Two protons and three neutrons in the 0f7/2 shell with a delta force: bounds on the lowest I = 21/2, T = 1/2 level

Two protons and three neutrons occupy one j = 7/2 orbit, a finite basis of 16 states, as in the simplest model of ⁴⁵Ti on a ⁴⁰Ca core. In MeV,
H = −2 n₀ − 2.1 n₁ − 0.48 n₂ − 0.99 n₃ − 0.23 n₄ − 0.94 n₅ − 0.12 n₆ − 1.63 n₇,
where n_J counts the pairs of angular momentum J = 0, …, 7 (isospin 1 for even J, 0 for odd). The pair energies are those of an attractive contact force whose spin-triplet strength is 2 times its singlet strength, scaled and rounded. Bound E, the lowest of the three levels with total spin I = 21/2 and isospin T = 1/2.

Bounds are rounded outwards (lower ones down, upper ones up), and the certificate's collected terms down. Gaps and percentages come from the printed numbers.

⟨H⟩ depends only on the mean n_J ≥ 0, so minimizing it under any conditions that every state obeys bounds E from below. There are 5·4/2 = 10 pairs, so E ≥ 10·(−2.1) = −21. Written as a sum over pairs, T² fixes Y = n₀ + n₂ + n₄ + n₆ at T(T + 1)/2 + 3·5·3/8 = 6. Likewise I² fixes X = 2 n₁ + 6 n₂ + 12 n₃ + 20 n₄ + 30 n₅ + 42 n₆ + 56 n₇ at I(I + 1) + 5·3·j(j + 1) = 483/4 + 945/4 = 357. These sum rules give −12.567, at n₀ = 17/6, n₆ = 19/6 and n₇ = 4.

The square of the rank-k multipole operator (k = 2, …, 7) can't be negative. Recoupled into pairs, it is G_k = 5 + 2 Σ R_k(J) n_J ≥ 0, with R_k(J) = −8(−1)^J{7/2 7/2 J; 7/2 7/2 k} (a 6j symbol). The isovector one (k ≥ 1) is G′_k = 15 + 2 (Σ_(J even) − 3 Σ_(J odd)) R_k(J) n_J ≥ 0. The SO(5) quasi-spin Casimir gives n₀ = [(5 − v)(17 − v)/4 + t(t + 1) − 3/4]/8 at seniority v and reduced isospin t. State counting allows (v, t) = (5, 1/2), so n₀ = 0.

Of these 14 inequalities the minimum violates five. Each step imposes the violated one that raises the bound most. Only the closest runners-up are named, and bounds come from the unrounded minima.
1. Imposing n₀ ≤ 0 gives E ≥ −8.430, at n₂ = 119/36, n₆ = 97/36 and n₇ = 4. In its place, G′₁ (which was −7.2) would give −11.542, G₃ (which was −2.2) would give −11.758 and G₅ (which was −1.3) would give −11.977.
2. G′₁ = 15 − (126 n₀ − 354 n₁ + 102 n₂ − 234 n₃ + 46 n₄ − 18 n₅ − 42 n₆ + 294 n₇)/63 is −65/9 there. Imposing G′₁ ≥ 0 gives E ≥ −8.394, at n₁ ≈ 0.527, n₂ = 161/64, n₆ = 223/64 and n₇ ≈ 3.47.
Now all 14 hold. For a certificate, subtract the conditions with rounded multipliers, collect terms, and give all 10 pairs the lowest coefficient:
H ≥ H − 1.46 (−n₀) − 0.005104 G′₁ − 1.618 (Y − 6) − 0.009676 (X − 357)
≥ 13.08577 − 2.14780 n₀ − 2.14804 n₁ − 2.14780 n₂ − 1.12507 n₃ − 2.03780 n₄ − 1.23174 n₅ − 2.14780 n₆ − 2.14804 n₇
≥ 13.08577 − 10·2.14804 ≥ −8.395. The unrounded certificate, which isn't printed, proves the stronger −8.394.
Leaving out one group at a time, the linear program falls to −10.653 without seniority and to −8.430 without the G′_k, and can spare the even-rank G_k or the odd-rank G_k.

Trial states in this sector bound E from above. One of greatest G₂, with n_J ≈ 0, 0.48, 0.92, 0.21, 1.30, 0.84, 3.78, 2.46, gives E ≤ −7.222. The best I = 21/2, T = 1/2 vector in 9 determinants (5 ms), with n_J ≈ 0, 0.56, 0.79, 0.24, 1.34, 0.78, 3.87, 2.42, gives E ≤ −7.244. The best vector's excess of 1.151 MeV over −8.395 comes from the certificate's terms (multiplier times value in the unrounded state), led by 0.9163·0.782 for n₅ (62%), 1.02297·0.237 for n₃ (21%), 0.11024·1.34 for n₄ (13%) and 0.005104·8.30 for G′₁ (4%).

For O of the form a†a†a† (T1) or a†a†a (T2), the three-body terms of O†O + OO† ≥ 0 cancel, which leaves 37 matrix conditions on the n_J, of size ≤ 8. Step 2 violates nine, above all T2 at rank 3/2 and isospin 1/2. That one implies 110 n₀ − 16 n₁ + 25 n₂ − 13 n₃ + 52 n₄ + 183 n₅ − 24 n₆ − 15 n₇ ≥ 0, where step 2 has −81, and this cut alone gives −8.200. With all 37, a minimum (uncertified) has n_J ≈ 0, 0.61, 1.67, 0.01, 0.67, 0.42, 3.66, 2.96.
conditions | E ≥ | gap | time
sum rules | −12.567 | 269% | <1 ms
linear program | −8.394 | 58% | 1 ms
+ T1 | −8.394 | 58% | 20 ms
+ T2 | −7.904 | 33% | 40 ms
Gaps to the upper bound are shares of the 1.98 MeV spread of the pair energies. So −7.904 ≤ E ≤ −7.244 MeV, with the lower bound from the T2 row, whose own certificate isn't printed.

Nearby spins have these numbers of levels, two lower bounds and upper bound.
I | levels | linear program | + T1, T2 | E ≤
13/2 | 9 | −10.368 | −10.040 | −8.556
15/2 | 8 | −10.770 | −10.279 | −8.895
17/2 | 6 | −10.058 | −9.614 | −8.568
19/2 | 5 | −9.874 | −9.335 | −8.519
21/2 | 3 | −8.394 | −7.904 | −7.244
23/2 | 2 | −8.171 | −7.607 | −6.963
25/2 | 1 | −7.929 | −7.273 | −6.353
27/2 | 1 | −7.668 | −6.895 | −6.781
A further trial vector, of unrestricted spin, puts the lowest T = 1/2 level at or below −10.712. Run on all 14 possible spins, listed or not, the linear program leaves I = 1/2, 3/2, 5/2, 7/2, 9/2, 11/2 or 15/2 for it, the least bound among the rest being −10.368 at I = 13/2. Adding T1 and T2 leaves 3/2 ≤ I ≤ 9/2, the least bound among the rest being −10.704 at I = 11/2.